Casimir inequalities for a spin-(½, 3/2) Heisenberg strip with two sites, one hexagon and two heptagons per cell

Each cell n ∈ ℤ has spins aₙ and bₙ of lengths ½ and 3/2 (ħ = 1), and

H = Σₙ [aₙ·bₙ₊₁ + bₙ·aₙ₊₂ + aₙ·aₙ₊₂].

Bound the ground-state energy per cell, e, in exact rationals by adding angular momenta.

Bounds and percentage ranges are rounded outwards (lower ends down, upper ends up), but a fraction's decimal after ≈ is rounded to the nearest. The gap and percentages come from the printed bounds.

Averaged over n, let x = ⟨aₙ·bₙ₊₁ + bₙ·aₙ₊₂⟩/2 and y = ⟨aₙ·aₙ₊₂⟩, so that e = 2x + y. A block here is two groups of spins, with one coupling inside each and one between them. The pairs in a group of total length A add up to [A(A + 1) − Σs(s + 1)]/2, and groups of lengths A ≥ B have a scalar product in [−B(A + 1), AB]. A block's lowest level, averaged over its images under the lattice's symmetries, is a linear inequality on the means, and a linear program combines these.

Single bonds give x ≥ −5/4 and y ≥ −3/4, so e ≥ −5/2 − 3/4 = −13/4 = −3.25.

Blocks of three spins:
- a₃·(b₁ + b₄) ≥ −½×(3 + 1), so x ≥ −1 (the last optimum had −5/4).
- a₃·(a₁ + b₁) ≥ −½×(2 + 1), so x + y ≥ −3/2 (was −2).
Then e = x + (x + y) ≥ −1 − 3/2 = −5/2 = −2.5. An optimal point is x = −1, y = −1/2.

Blocks of four spins:
- a₃·(a₁ + b₁ + b₄) ≥ −½×(7/2 + 1), so 2x + y ≥ −9/4 (was −5/2).
Then e = (2x + y) ≥ −9/4 = −2.25. An optimal point is x = −11/12, y = −5/12. Such blocks of five or six gain nothing in x and y alone.

Bring in the uncoupled p = ⟨aₙ·bₙ + bₙ·aₙ₊₁⟩/2, q = ⟨bₙ·bₙ₊₃⟩ and r = ⟨aₙ·bₙ₊₃ + bₙ·aₙ₊₄⟩/2, which must cancel in the end:
- a₃·(a₁ + b₁ + b₄ + a₅) ≥ −½×(4 + 1), so x + y ≥ −5/4 (was −4/3).
- With a₁ + a₂ and b₁ + a₃ of lengths (0, 1), (0, 2), (1, 1) or (1, 2), −2 (a₁ + a₂)·(b₁ + a₃) + 2 a₁·a₂ + b₁·a₃ is at least 0 − 3/2 − 5/4 = −11/4, 0 − 3/2 + 3/4 = −3/4, −2 + 1/2 − 5/4 = −11/4 or −4 + 1/2 + 3/4 = −11/4, so x − 2y − 4p ≥ −11/4.
- With a₁ + b₁ + b₄ of length ½, 3/2, 5/2 or 7/2, 7 a₃·(a₁ + b₁ + b₄) + a₁·b₁ + a₁·b₄ + b₁·b₄ is at least −21/4 − 15/4 = −9, −35/4 − 9/4 = −11, −49/4 + 1/4 = −12 or −63/4 + 15/4 = −12, so 14x + 7y + p + q + r ≥ −12.
- With a₁ + b₁ of length 1 or 2, −4 b₄·(a₁ + b₁) + 3 a₁·b₁ is at least −6 − 15/4 = −39/4 or −12 + 9/4 = −39/4, so 3p − 4q − 4r ≥ −39/4.
Then e = (5/19)(x + y) + (1/19)(x − 2y − 4p) + (16/133)(14x + 7y + p + q + r) + (4/133)(3p − 4q − 4r) ≥ −25/76 − 11/76 − 192/133 − 39/133 = −42/19 ≈ −2.2105. An optimal point is x = −73/76, y = −11/38, p = 45/76, q = 9/4, r = 12/19.

Bring in the uncoupled t = ⟨aₙ·bₙ₊₂ + bₙ·aₙ₊₃⟩/2, which must cancel in the end:
- With b₁ + b₄ of length 0, 1, 2 or 3, 6 a₃·(b₁ + b₄) + b₁·b₄ is at least 0 − 15/4 = −15/4, −6 − 11/4 = −35/4, −9 − 3/4 = −39/4 or −12 + 9/4 = −39/4, so 12x + q ≥ −39/4.
- With a₁ + a₃ of length 0 or 1, −2 b₃·(a₁ + a₃) + 3 a₁·a₃ is at least 0 − 9/4 = −9/4 or −3 + 3/4 = −9/4, so 3y − 2p − 2t ≥ −9/4.
- With a₂ + b₄ of length 1 or 2, −4 b₁·(a₂ + b₄) + 3 a₂·b₄ is at least −6 − 15/4 = −39/4 or −12 + 9/4 = −39/4, so −4p − 4q + 3t ≥ −39/4.
- a₁·b₄ ≤ ½×3/2, so r ≤ 3/4.
Then e = (151/1183)(14x + 7y + p + q + r) + (3/169)(12x + q) + (6/169)(3y − 2p − 2t) + (15/1183)(3p − 4q − 4r) + (4/169)(−4p − 4q + 3t) − (1/13)r ≥ −1812/1183 − 9/52 − 27/338 − 45/364 − 3/13 − 3/52 = −1485/676 ≈ −2.1967. An optimal point is x = −667/676, y = −151/676, p = 363/676, q = 1413/676, r = 3/4, t = 171/676.

All two-group blocks of up to six among nine consecutive spins (ordered a₁, b₁, a₂, …), with 12 unknowns, give e ≥ −2.1839 from 10 inequalities, a separate certificate that is not printed. The uncoupled p, q, r and t were picked with hindsight, by trying subsets of the means in this program's certificate.

From above, take products of blocks in which two groups at full length are coupled to their least total spin. The projection theorem gives the moments, and a bond between blocks has their product. Periods of 1, 2, 3 and 4 cells were searched.
- Single spins, repeated every three cells: point a₁, b₁, b₃ up and a₂, b₂, a₃ down. Then x = −3/4 and y = (−2×1/4 + 1/4)/3 = −1/12, so e ≤ −19/12 ≈ −1.5833.
- Pairs, repeated every three cells: couple b₃ with a₂ to total spin 1, pointing up, so that ⟨a₂·b₃⟩ = −5/4, ⟨bᶻ₃⟩ = 5/4 and ⟨aᶻ₂⟩ = −1/4; point a₁, b₁ up and b₂, a₃ down. Then x = (−4×3/4 − 5/4 − 5/16)/6 = −73/96 and y = (−1/4 − 1/8 + 1/8)/3 = −1/12, so e ≤ −77/48 ≈ −1.6042.
- Up to five spins, repeated every three cells: couple b₂ + a₃ (spin 2) with a₁ to total spin 3/2, pointing up, so that ⟨a₁·b₂⟩ = −9/8, ⟨a₁·a₃⟩ = −3/8, ⟨bᶻ₂⟩ = 27/20, ⟨aᶻ₃⟩ = 9/20 and ⟨aᶻ₁⟩ = −3/10; couple b₃ with a₂ to total spin 1, pointing up, so that ⟨a₂·b₃⟩ = −5/4, ⟨bᶻ₃⟩ = 5/4 and ⟨aᶻ₂⟩ = −1/4; point b₁ down. Then x = (−9/8 − 5/4 − 2×27/40 − 81/200 − 5/16)/6 = −1777/2400 and y = (−3/8 + 3/40 − 9/80)/3 = −11/80, so e ≤ −971/600 ≈ −1.6183.

Numerically, locally translation-invariant density matrices on 8 spins certify e ≥ −2.147 (2 s for the best cluster tried), and a matrix-product state of bond dimension 32 certifies e ≤ −2.065 (2 s). The gap between the rational bounds −2.1839 (from all two-group blocks) and −971/600 is 0.566, about 27% of |e| ≈ 2.065. By the numerical bounds, the rational lower bound's own error is 6 to 22% of that gap.

The matrix-product state has x = −0.9688, y = −0.1275, p = 0.3182, q = 2.0881, r = 0.3219 and t = 0.2723 (uncertified). Its excess over −1485/676, which includes its own error, is the sum of each inequality's slack times its multiplier:

inequality | slack | multiplier | product
14x + 7y + p + q + r ≥ −12 | 0.2725 | 151/1183 | 0.0348
12x + q ≥ −39/4 | 0.2125 | 3/169 | 0.0038
3y − 2p − 2t ≥ −9/4 | 0.6865 | 6/169 | 0.0244
3p − 4q − 4r ≥ −39/4 | 1.0646 | 15/1183 | 0.0135
−4p − 4q + 3t ≥ −39/4 | 0.9417 | 4/169 | 0.0223
r ≤ 3/4 | 0.4281 | 1/13 | 0.0329

These products, from the rounded means, add up to 0.1317.

With coupling J on the y bonds, e = 2x + Jy. Keep to coupled pairs. Other blocks then matter too:
- a₃·(a₁ + a₅) ≥ −½×(1 + 1), so y ≥ −1/2.

J | optimal x, y | e ≥
0 to 2 | −1, −1/4 | −2 − (1/4)J
2 to 4 | −3/4, −1/2 | −3/2 − (1/2)J